Casimir bounds for Cu₇Ni₂ as a 9-site fragment of the triangular lattice

Sites 1, 4…9 are Cu²⁺ (s = 1/2); sites 2, 3 are Ni²⁺ (s = 1). H = Σ J Sᵢ·Sⱼ over 14 bonds (model values, cm⁻¹):
J = 40 on 3–4, 3–6
J = 30 on 1–5, 4–5, 4–7, 5–7, 6–7, 6–9, 7–9, 8–9
J = 20 on 1–4, 4–6, 6–8
J = −4 on 2–3
Bound E₀, the lowest of its 1152 energies, by splitting H into solvable pieces.

Bounds are rounded outwards (lower ones down, upper ones up). Gaps, the slack and its shares come from the printed numbers.

If H is a sum of pieces, E₀ is at least the sum of their lowest eigenvalues. S(A) sums the spins on the sites A, so S(A)² = Σ s(s+1) + 2Σ Sᵢ·Sⱼ. Two such spins of sizes a and b, coupled to c (written a ⊗ b → c), have S(A)·S(B) = [c(c+1) − a(a+1) − b(b+1)]/2. Images are under (1 8)(4 6)(5 9).

Minimizing each bond, E₀ ≥ −3×20×(1/2)×(1/2 + 1) − 8×30×(1/2)×(1/2 + 1) − 4×1×1 − 2×40×(1/2)×(1 + 1) = −309. That would need S₄·S(1,3,5,6,7) = −4×0.75 − 1 = −4, below its minimum −2.

A star is a site with some of its neighbours. A linear program shares the couplings among stars:
  20 S₄·S(1,3,5,7) ≥ −20×(1/2)×(5/2 + 1) = −35; likewise S₆·S(3,7,8,9)
  10 S₄·S(3,5,6,7) ≥ −10×(1/2)×(5/2 + 1) = −17.5; likewise S₆·S(3,4,7,9)
  10 S₃·S(4,6) ≥ −10×1×(1 + 1) = −20
  30 S₅·S(1,7) ≥ −30×(1/2)×(1 + 1) = −30; likewise S₉·S(7,8)
  −4 S₂·S₃ ≥ −4×1×1 = −4
Pairs in several pieces get their full J: 20 + 2×10 = 40 on 3–4; 20 + 10 = 30 on 4–5, 4–7; 2×10 = 20 on 4–6 (and pairs equivalent by symmetry). So E₀ ≥ −2×35 − 2×17.5 − 20 − 2×30 − 4 = −189. No weights do better: ⟨Sᵢ·Sⱼ⟩ = −0.25 on 1–4, 4–5, 4–6, 4–7, 6–7, 6–8, 6–9; −0.5 on 1–5, 5–7, 7–9, 8–9; 1 on 2–3; −1 on 3–4, 3–6 obeys all such inequalities at this energy. But it makes S(3,4,6)² = 3.5 + 2×(−2×1 − 0.25) = −1, below its minimum 0.

Adding triangles:
  10 S(1,4,5)² ≥ 10×(1/2)×(3/2) = 7.5; likewise S(6,8,9)²
  10 S(3,4,6)² ≥ 0
  20 S₄·S(3,7) ≥ −20×(1/2)×(3/2 + 1) = −25; likewise S₆·S(3,7)
  5 S(4,5,7)² ≥ 5×(1/2)×(3/2) = 3.75; likewise S(6,7,9)²
  10 S₅·S(1,7) ≥ −10×(1/2)×(1 + 1) = −10; likewise S₉·S(7,8)
  10 S₇·S(5,9) ≥ −10×(1/2)×(1 + 1) = −10
  −4 S₂·S₃ ≥ −4×1×1 = −4
Pairs in several pieces get their full J: 20 + 10 = 30 on 1–5, 4–5, 4–7; 2×20 = 40 on 3–4; 3×10 = 30 on 5–7 (and pairs equivalent by symmetry). Subtract the squares' s(s+1) terms, 110×0.75 + 10×2 = 102.5. So E₀ ≥ 2×7.5 − 2×25 + 2×3.75 − 2×10 − 10 − 4 − 102.5 = −164. Bicliques such as S(1,7)·S(4,5) gain nothing.

S(A)², S(B)² and S(A)·S(B) commute, so mixed pieces are solvable too, bonded or not:
  15 S₄·S(1,3,5,7) + 1.5 S(1,3,5,7)² is least at 1/2 ⊗ 5/2 → 2: 15×(−1.75) + 1.5×8.75 = −13.125 [2 images]
  −3 S₃·S(1,5,7) + 6 S(1,5,7)² is least at 1 ⊗ 1/2 → 3/2: −3×0.5 + 6×0.75 = 3 [2 images]
  10 S(3,7)·S(4,6) + 10 S(4,6)² is least at 3/2 ⊗ 1 → 1/2: 10×(−2.5) + 10×2 = −5
  15 S₅·S(1,4,7) + 2.5 S(1,4,7)² is least at 1/2 ⊗ 3/2 → 1: 15×(−1.25) + 2.5×3.75 = −9.375 [2 images]
  −20 S₁·S₇ ≥ −20×(1/2)×(1/2) = −5; likewise S₇·S₈
  −4 S₂·S₃ ≥ −4×1×1 = −4
  15 S₃·S₄ ≥ −15×(1/2)×(1 + 1) = −15; likewise S₃·S₆
Pairs in several pieces get their full J: 3 − 3 = 0 on 1–3, 3–5; 15 + 5 = 20 on 1–4; 15 + 12 + 3 = 30 on 1–5, 5–7; 12 + 5 + 3 − 20 = 0 on 1–7; 2×15 + 10 = 40 on 3–4; 2×3 − 2×3 = 0 on 3–7; 2×15 = 30 on 4–5; 15 + 10 + 5 = 30 on 4–7 (and pairs equivalent by symmetry). Subtract the squares' s(s+1) terms, 80×0.75 + 3×2 = 66. So E₀ ≥ −2×13.125 + 2×3 − 5 − 2×9.375 − 2×5 − 4 − 2×15 − 66 = −154.

Any state's mean energy bounds E₀ from above. A collinear state with 4, 5, 6, 9 down frustrates 4–5, 4–6, 6–9 and gives −2×20 − 6×7.5 − 2×5 − 4 + 5 + 2×7.5 = −79. In a coupled state Sᵢ acts as gᵢS(A) (projection theorem), with g = 1 at first. Joining A to B adds the energy K times the product S(A)·S(B), where K = Σ J gᵢgⱼ over the bonds between them:
  Align S(1,7) to 1: g = 1/2.
  Align S(4,6) to 1: g = 1/2, inner bonds 20×0.25 = 5.
  S(1,7) with S₅, 1 ⊗ 1/2 → 1/2: product (0.75 − 2 − 0.75)/2 = −1, K = 2×30×(1/2) = 30, energy −30; g scales by (2 − 1)/0.75 = 4/3 and −1/3.
  S(1,5,7) with S₃, 1/2 ⊗ 1 → 3/2: product (3.75 − 0.75 − 2)/2 = 0.5, K = 0, energy 0; g scales by (0.75 + 0.5)/3.75 = 1/3 and 2/3.
  S₈ with S₉, 1/2 ⊗ 1/2 → 0: product (0 − 0.75 − 0.75)/2 = −0.75, K = 30, energy −22.5.
  S(1,3,5,7) with S(4,6), 3/2 ⊗ 1 → 1/2: product (0.75 − 3.75 − 2)/2 = −2.5, K = 20×(2/9)×(1/2) + 2×40×(1/2)×(2/3) + 30×(−1/9)×(1/2) + 2×30×(2/9)×(1/2) = 305/9, energy −1525/18; g scales by (3.75 − 2.5)/0.75 = 5/3 and −2/3.
  S(1,3…7) with S₂, 1/2 ⊗ 1 → 3/2: product (3.75 − 0.75 − 2)/2 = 0.5, K = −4×(10/9) = −40/9, energy −20/9.
So E₀ ≤ 5 − 30 − 22.5 − 1525/18 − 20/9 = −1210/9, with S = 3/2 carried by S(1…7).

method | certified E₀ | relative gap to −141.60
14 bonds | ≥ −309.00 | 118%
+ 77 stars | ≥ −189.00 | 33%
+ 6 triangles | ≥ −164.00 | 16%
+ 5 bicliques | ≥ −164.00 | 16%
12 pieces as above | ≥ −154.00 | 8.8%
best mixed pieces found (0.2 s) | ≥ −149.35 | 5.5%
SDP, ⟨O†O⟩ ≥ 0 for O linear in the spins (21 moments, <0.1 s) | ≥ −211.90 | 50%
SDP, O quadratic (252 moments, 0.1 s) | ≥ −142.16 | 0.40%
collinear | ≤ −79.00 | 44%
coupled | ≤ −134.44 | 5.1%
diagonalization (blocks ≤ 83, <0.1 s) | −141.61 to −141.60 | 0

Uncertified ⟨Sᵢ·Sⱼ⟩, averaged over images, in the ground state (coupled state in brackets): −0.102 (−0.139) on 1–4, −0.651 (−0.625) on 1–5, 0.523 (0.556) on 2–3, −0.905 (−0.833) on 3–4, 0.075 (0.069) on 4–5, 0.249 (0.250) on 4–6, −0.269 (−0.278) on 4–7, −0.289 (−0.250) on 5–7. The last split's slack, −141.6 + 154 = 12.4, divides among its pieces by how far their means in that state (from unrounded correlations) exceed their minima:
piece | mean | minimum | share with images
15 S₃·S₄ | −13.58 | −15 | 23%
15 S₅·S(1,4,7) + 2.5 S(1,4,7)² | −8.22 | −9.375 | 19%
−20 S₁·S₇ | −3.88 | −5 | 18%
−4 S₂·S₃ | −2.1 | −4 | 15%
10 S(3,7)·S(4,6) + 10 S(4,6)² | −3.5 | −5 | 12%
15 S₄·S(1,3,5,7) + 1.5 S(1,3,5,7)² | −12.67 | −13.125 | 7%
−3 S₃·S(1,5,7) + 6 S(1,5,7)² | 3.35 | 3 | 6%

Diagonalization finds S = 3/2 for the ground state. It puts other total spins, led by 1/2, above −137.28, so at least 4.32 cm⁻¹ higher.